Rabi model with a Stark term: lowest level of a sector

A doublet (σz = ±1, σ₊ = σ₋† = |↑⟩⟨↓|) couples to an untruncated oscillator a. In units of a's quantum,
H = a†a + σz − 0.1σz a†a + 0.8(a + a†)(σ₊ + σ₋).
Enclose the lowest energy E among the states that H connects to |0,↓⟩ (no quanta).

Bounds are rounded outwards (lower ones down, upper ones up). Gaps, misses and percentage errors come from the printed numbers.

aσ₊ annihilates |0,↓⟩, and a†σ₊ and a†σ₋ alternately generate |0,↓⟩, |1,↑⟩, |2,↓⟩, |3,↑⟩, |4,↓⟩, …. In this chain d(n) = ⟨n|H|n⟩ and β(n) = ⟨n−1|H|n⟩², counting sites from 0.
|2j,↓⟩: d(2j) = 2j − 1 + 0.1(2j) = 2.2j − 1, β(2j) = 0.64(2j).
|2j+1,↑⟩: d(2j+1) = (2j+1) + 1 − 0.1(2j+1) = 1.8j + 1.9, β(2j+1) = 0.64(2j+1).
Thus d = −1, 1.9, 1.2, 3.7, 3.4, 5.5, 5.6, 7.3, … and β = 0, 0.64, 1.28, 1.92, 2.56, 3.2, 3.84, 4.48, ….

For any weight q > 0, a link can lower the energy by at most qψ(n)² + (β/q)ψ(n−1)², by a completed square. So H ≥ diag R, with R(n) = d(n) − q(n) − β(n+1)/q(n+1) and q(0) = 0. The weights q(2j) = 0.8(2j) and q(2j+1) = 0.8(2j+1) give
R(2j) = 2.2j − 1 − 0.8(2j) − 0.8 = 0.6j − 1.8,
R(2j+1) = 1.8j + 1.9 − 0.8(2j+1) − 0.8 = 0.2j + 0.3.
So R = −1.8, 0.3, −1.2, 0.5, −0.6, … and E ≥ R(0) = −1.8.

Now keep sites 0 to 5 exact. Beyond site 5, R(n) ≥ R(6) = 0 ≥ x = −1.2543, so there the pivots of H − x, eliminated inwards by p(n) = d(n) − x − β(n+1)/p(n+1), are at least q(n). From q(6) = 4.8, rounding down:
p(5): 6.7543 − 3.84/4.8 → 5.9543
p(4): 4.6543 − 3.2/5.9543 → 4.1168
p(3): 4.9543 − 2.56/4.1168 → 4.3324
p(2): 2.4543 − 1.92/4.3324 → 2.0111
p(1): 3.1543 − 1.28/2.0111 → 2.5178
p(0): 0.2543 − 0.64/2.5178 → 0.0001
All are positive, so E ≥ −1.2543. The state ψ = (200, −64, 36, −11, 4, −1) has Σψ² = 45530 and Σdψ² = −40000 + 7782.4 + 1555.2 + 447.7 + 54.4 + 5.5 = −30154.8, and the links subtract 2(12800√0.64 + 2304√1.28 + 396√1.92 + 44√2.56 + 4√3.2) ≥ 26945.8, so ⟨H⟩ ≤ (−30154.8 − 26945.8)/45530 ≤ −1.2541.

The coupling lowers the level by S = d(0) − E ≈ 0.254. Each row is a separate certificate, whose pivots keep more digits than the worked ones.
last site kept | lower (pivots) | upper (chain cut there) | gap/S | time
1 | −1.271 | −1.206 | 0.26 | 3 ms
2 | −1.267 | −1.244 | 0.091 | 3 ms
3 | −1.2548 | −1.2526 | 0.0087 | 4 ms
5 | −1.254200 | −1.254172 | 1.1e-4 | 4 ms
6 | −1.2541933 | −1.2541905 | 1.1e-5 | 3 ms
8 | −1.254192360 | −1.254192345 | 5.9e-8 | 3 ms

The bound −1.8 misses by 215% of S, of which 39% is ⟨R⟩ − R(0) and 61% the dropped squares. Uncertified, ⟨a†a⟩ ≈ 0.156 and ⟨σz⟩ ≈ −0.817.

Second-order perturbation theory about site 0 gives −1 − 0.64/2.9 ≈ −1.221, which is too high by 13% of S. Fourth order adds (0.64/2.9²)(0.64/2.9 − 1.28/2.2) ≈ −0.027, and the sum, −1.248, is too high by 2.4% of S. Without the odd links (rotating-wave approximation) the lowest level is the unpaired |0,↓⟩, at −1, which is too high by 100% of S.

With the couplings scaled by λ, new round weights, and the miss and S taken from each row's upper bound:
λ | bound from the least R | E | its miss/S
0.25 | −1.0500 | [−1.0140, −1.0139] | 260%
0.5 | −1.2000 | [−1.0570, −1.0569] | 251%
1.5 | −2.600 | [−1.713, −1.712] | 125%
2 | −4.20 | [−2.65, −2.64] | 95%
3 | −7.40 | [−5.78, −5.77] | 34%